Rydberg blockade on a 14-site patch of the square lattice, at detuning Δ = 3

14 atoms sit on a square grid of spacing 1 (dots are empty):
  .  .  .  1  .
  .  .  2  3  .
  .  4  5  6  7
  8  9 10 11 12
  .  . 13 14  .
A radius of 2.1 blockades 44 pairs. No such pair may be doubly excited. In units of half the Rabi frequency, H = −Σ σˣᵢ − Δk on the allowed configurations, where k counts excited atoms and Δ = 3. Bound the lowest energy E₀.

Bounds, including those on Hψ/ψ, ⟨k⟩ and the cliques' levels, are rounded outwards (lower ones down, upper ones up). Widths come from the printed bounds.

Keeping the blockade only inside the cliques {1,2}, {3,5,6,7,11}, {4,8,9,10}, {12}, {13,14} enlarges the space, which can only lower the energy. Each clique is then a superatom whose drive grows as √size, with lowest level −(3 + √(9 + 4×5))/2 > −4.193, −(3 + √(9 + 4×4))/2 = −4, −(3 + √(9 + 4×2))/2 > −3.562 and −(3 + √(9 + 4×1))/2 > −3.303, so E₀ ≥ −4.193 − 4 − 2×3.562 − 3.303 = −18.62.

Off-diagonal elements are ≤ 0, so E₀ ≥ min Hψ/ψ for any ψ > 0 (Barta). The N(k) configurations with k excitations leave at most F(k) atoms free to be excited. Take ψ = 1.11ᵏ. Then Hψ/ψ (last column) is lowest for an excited set that leaves the most free:
k | N | such a set | its free atoms | F | −k/1.11 − 3k − 1.11F ≥
0 | 1 | {} | {1…14} | 14 | −15.54
1 | 14 | {1} | {4,5,7…14} | 10 | −15.01
2 | 47 | {1,7} | {4,8,9,10,13,14} | 6 | −14.47
3 | 50 | {1,7,14} | {4,8,9} | 3 | −15.04
4 | 15 | {1,4,7,13} | {} | 0 | −15.61
So this ψ gives E₀ ≥ −15.61. From above, ψ = 2.4ᵏ weights the rows by N×5.76ᵏ ≈ 1, 80.6, 1559, 9555, 16,511. The unrounded weights give ⟨k⟩ ≥ 3.533, so E₀ ≤ −(3 + 2/2.4)⟨k⟩ ≤ −13.54.

Now let ψ be any function of k. Barta gives E₀ ≥ −15.19 if every ratio r(k) = ψ(k+1)/ψ(k) has F(k)r(k) ≤ 15.19 − 3k − k/r(k−1). Rounding each down:
  r(0) = 15.19/14 → 1.085
  r(1) = (15.19 − 3 − 1/1.085)/10 → 1.1268
  r(2) = (15.19 − 6 − 2/1.1268)/6 → 1.2358
  r(3) = (15.19 − 9 − 3/1.2358)/3 → 1.2541
and finally 15.19 − 12 − 4/1.2541 ≈ 0.00046 ≥ 0. This is a tridiagonal eigenproblem with squared off-diagonals (k+1)F(k) = 14, 20, 18, 12. Rayleigh's upper bound replaces F(k) by its mean (k+1)N(k+1)/N(k), giving 14, 2²×47/14 ≈ 13.4, 3²×50/47 ≈ 9.57, 4²×15/50 ≈ 4.80.

Or each excited atom brings its own factor:
atoms | neighbours | factor | true occupation ≈
1, 8 | 1: {2,3,6} | 1.3 | 0.62
7, 13 | 7: {3,5,6,11,12} | 1.34 | 0.52
12, 14 | 12: {6,7,10,11,14} | 1.47 | 0.31
2, 4 | 2: {1,3,4,5,6,10} | 1.27 | 0.18
3, 9 | 3: {1,2,5,6,7,11} | 1.2 | 0.06
5 | 5: {2,3,4,6,7,9,10,11,13} | 1.21 | 0.06
11 | 11: {3,5,6,7,9,10,12,13,14} | 0.22 | 0.001
6, 10 | 6: {1…5,7,10,11,12,14} | 0.22 | 0.001
Of the 127 configurations, none is worse than the first of these three:
  {1,4,11} excited, none free: −9 − 1/1.3 − 1/1.27 − 1/0.22 ≥ −15.103
  {1,8,11} excited, none free: −9 − 2/1.3 − 1/0.22 ≥ −15.084
  {1,7,10} excited, none free: −9 − 1/1.3 − 1/1.34 − 1/0.22 ≥ −15.061
So E₀ ≥ −15.103, against −15.61 with one factor.

Barta's and Rayleigh's bounds, each optimized separately, with parameters counted after symmetry and widths relative to the 2.1306 that driving provably gains below −12:
  ψ(k), from the two tridiagonal eigenvalues (4 parameters): [−15.1897, −13.5827], 75%
  a factor per excited atom (8 parameters): [−15.0446, −14.0497], 47%
  × a function of k (11 parameters): [−14.8669, −14.0545], 38%
  × a factor per free atom (18 parameters): [−14.2485, −14.1221], 5.9%
  × pair factors at distance 2 in the blockade graph (36 parameters, 0.1 s): [−14.1939, −14.1287], 3.1%
  eigenvector (all 127 configurations): [−14.1307, −14.1306]

Eigenvectors also give E₀ ≥ −13.2782 at Δ = 2.75 and −14.9996 at 3.25. By concavity in Δ, the ground state's ⟨k⟩ lies between 4(14.1306 − 13.2782) = 3.4096 and 4(14.9996 − 14.1306) = 3.476. So a measurement finds one of the 15 maximum independent sets with probability ≥ ⟨k⟩ − 3 ≥ 0.4096 (numerically 0.55).